Positive kernels for the spin-1 chain with XX couplings 1/r⁴ and a transverse field

Each site n ∈ ℤ has a spin Sₙ of length 1 (ħ = 1), and

H = Σₙ Σᵣ J(r) (SˣₙSˣₙ₊ᵣ + SʸₙSʸₙ₊ᵣ) + Σₙ [−0.5 Sᶻₙ],

with J(r) = 1/r⁴ for every r ≥ 1. Bound the ground-state energy per site, e, with no cut-off on the range.

Bounds are rounded outwards (lower ones down, upper ones up), and each term of a lower bound is rounded down. Gaps and percentages come from the printed numbers.

For a block of ℓ adjacent spins with total spin T, let Q(ℓ) = (Tˣ)² + (Tʸ)² ≥ 0. Summed over positions, it holds each pair at distance r < ℓ with weight 2(ℓ − r), and each [(Sˣₙ)² + (Sʸₙ)²] with weight ℓ. Since J = 1, 1/16, 1/81, 1/256, 1/625, 1/1296, … is convex, the numbers a(ℓ) = [J(ℓ − 1) − 2J(ℓ) + J(ℓ + 1)]/2 are positive: a(4) ≈ 0.00307, a(5) ≈ 0.000739, a(6) ≈ 0.000237, a(7) ≈ 0.0000914, …. Per site, the sum of a(ℓ)Q(ℓ) over ℓ ≥ 4 is ½G(0) [(Sˣₙ)² + (Sʸₙ)²] + Σᵣ G(r) [SˣₙSˣₙ₊ᵣ + SʸₙSʸₙ₊ᵣ], where G equals J for r ≥ 3 and continues inwards along a straight line, G(2) = 431/20736, G(1) = 101/3456 and G(0) = 781/20736. G is called a positive kernel because this operator is nonnegative.

Taking that operator out of H leaves J − G = 3355/3456 at r = 1 and 865/20736 at r = 2, the short-range terms, and the self-energy −(781/41472) [(Sˣₙ)² + (Sʸₙ)²]. This is the sum of the translates of

K = (3355/6912) (Sˣ₁Sˣ₂ + Sʸ₁Sʸ₂ + Sˣ₂Sˣ₃ + Sʸ₂Sʸ₃) + (865/20736) (Sˣ₁Sˣ₃ + Sʸ₁Sʸ₃) − (1/6) (Sᶻ₁ + Sᶻ₂ + Sᶻ₃) − (781/124416) [(Sˣ₁)² + (Sʸ₁)² + (Sˣ₂)² + (Sʸ₂)² + (Sˣ₃)² + (Sʸ₃)²],

and so at least K's lowest level per site. The lowest sectors of K begin at −0.909 for total Sᶻ = −1 (6 states), −1.170 for 0 (7), −1.24254 for 1 (6) and −1.024 for 2 (3). So e ≥ −1.2426.

A matrix-product state of bond dimension 24, with blocks of over 49 spins bounded piecewise by Cauchy–Schwarz, gives e ≤ −1.120. It has ⟨Q(4)⟩ = 1.57, ⟨Q(5)⟩ = 2.60, ⟨Q(6)⟩ = 2.23, ⟨Q(7)⟩ = 3.19 and ⟨Q(12)⟩ = 4.16. Its Σ a(ℓ)⟨Q(ℓ)⟩ over 4 ≤ ℓ ≤ 49 is 0.0078, which is 6% of the gap from −1.120 down to −1.2426.

Using only blocks with ℓ ≥ 6 gives G(0), …, G(4) ≈ 0.00574, 0.00491, 0.00409, 0.00326, 0.00243, so J − G ≈ 0.9951, 0.0584, 0.0091, 0.0015. Sharing each remaining term unevenly among its copies on five spins gives

K = 0.16 (Sˣ₁Sˣ₂ + Sʸ₁Sʸ₂) + 0.33755 (Sˣ₂Sˣ₃ + Sʸ₂Sʸ₃) + 0.33755 (Sˣ₃Sˣ₄ + Sʸ₃Sʸ₄) + 0.16 (Sˣ₄Sˣ₅ + Sʸ₄Sʸ₅) + 0.04 (Sˣ₁Sˣ₃ + Sʸ₁Sʸ₃) − 0.0216 (Sˣ₂Sˣ₄ + Sʸ₂Sʸ₄) + 0.04 (Sˣ₃Sˣ₅ + Sʸ₃Sʸ₅) + 0.00455 (Sˣ₁Sˣ₄ + Sʸ₁Sʸ₄) + 0.00455 (Sˣ₂Sˣ₅ + Sʸ₂Sʸ₅) + 0.0015 (Sˣ₁Sˣ₅ + Sʸ₁Sʸ₅) − 0.02 Sᶻ₁ − 0.16 Sᶻ₂ − 0.14 Sᶻ₃ − 0.16 Sᶻ₄ − 0.02 Sᶻ₅ + 0.04 [(Sˣ₁)² + (Sʸ₁)²] − 0.04 [(Sˣ₂)² + (Sʸ₂)²] − 0.0029 [(Sˣ₃)² + (Sʸ₃)²] − 0.04 [(Sˣ₄)² + (Sʸ₄)²] + 0.04 [(Sˣ₅)² + (Sʸ₅)²].

The lowest sectors of K begin at −1.091 for total Sᶻ = −1, −1.136 for 0, −1.15232 for 1 and −1.140 for 2. So e ≥ −1.1524 − 0.0002 (rounding of the couplings) = −1.1526.

Below, couplings that fit in a cluster are bounded by minimizing over density matrices with equal left and right marginals. The longer ones are each set to their least value, about −1.414 J(r), or absorbed in a kernel that equals J at those distances. It is the straight line, or an optimized one that may hold any squares of weighted sums of 25 adjacent spins. A gap is the distance to −1.120 as a fraction of |e| ≈ 1.120.

spins | ΣJ beyond the cluster | bond by bond | gap | straight line | gap | optimized | gap | its time
3 | 0.020 | −1.209 | 7.9% | −1.199 | 7.1% | −1.196 | 6.8% | 0.09 s
4 | 0.0075 | −1.180 | 5.4% | −1.169 | 4.4% | −1.168 | 4.3% | 0.1 s
5 | 0.0036 | −1.155 | 3.1% | −1.152 | 2.9% | −1.151 | 2.8% | 0.4 s

Altogether −1.151 ≤ e ≤ −1.120. The lower bound comes from the table's optimized entry for five spins, by a separate certificate that is not printed. On five spins the optimized kernel leaves a gap of 0.031, 1.1 times smaller than the 0.035 from bounding far bonds one by one. The kernels there, and the uncertified means of SˣₙSˣₙ₊ᵣ + SʸₙSʸₙ₊ᵣ, are:

r | J | straight-line G | optimized G | mean with the optimized G | in the trial state
0 | – | 0.0057 | 0.0030 | – | –
1 | 1.0 | 0.0049 | 0.0015 | −1.101 | −1.059
2 | 0.063 | 0.0041 | 0.0009 | 0.959 | 0.879
3 | 0.012 | 0.0033 | 0.0008 | −0.959 | −0.793
4 | 0.0039 | 0.0024 | 0.0009 | 1.101 | 0.738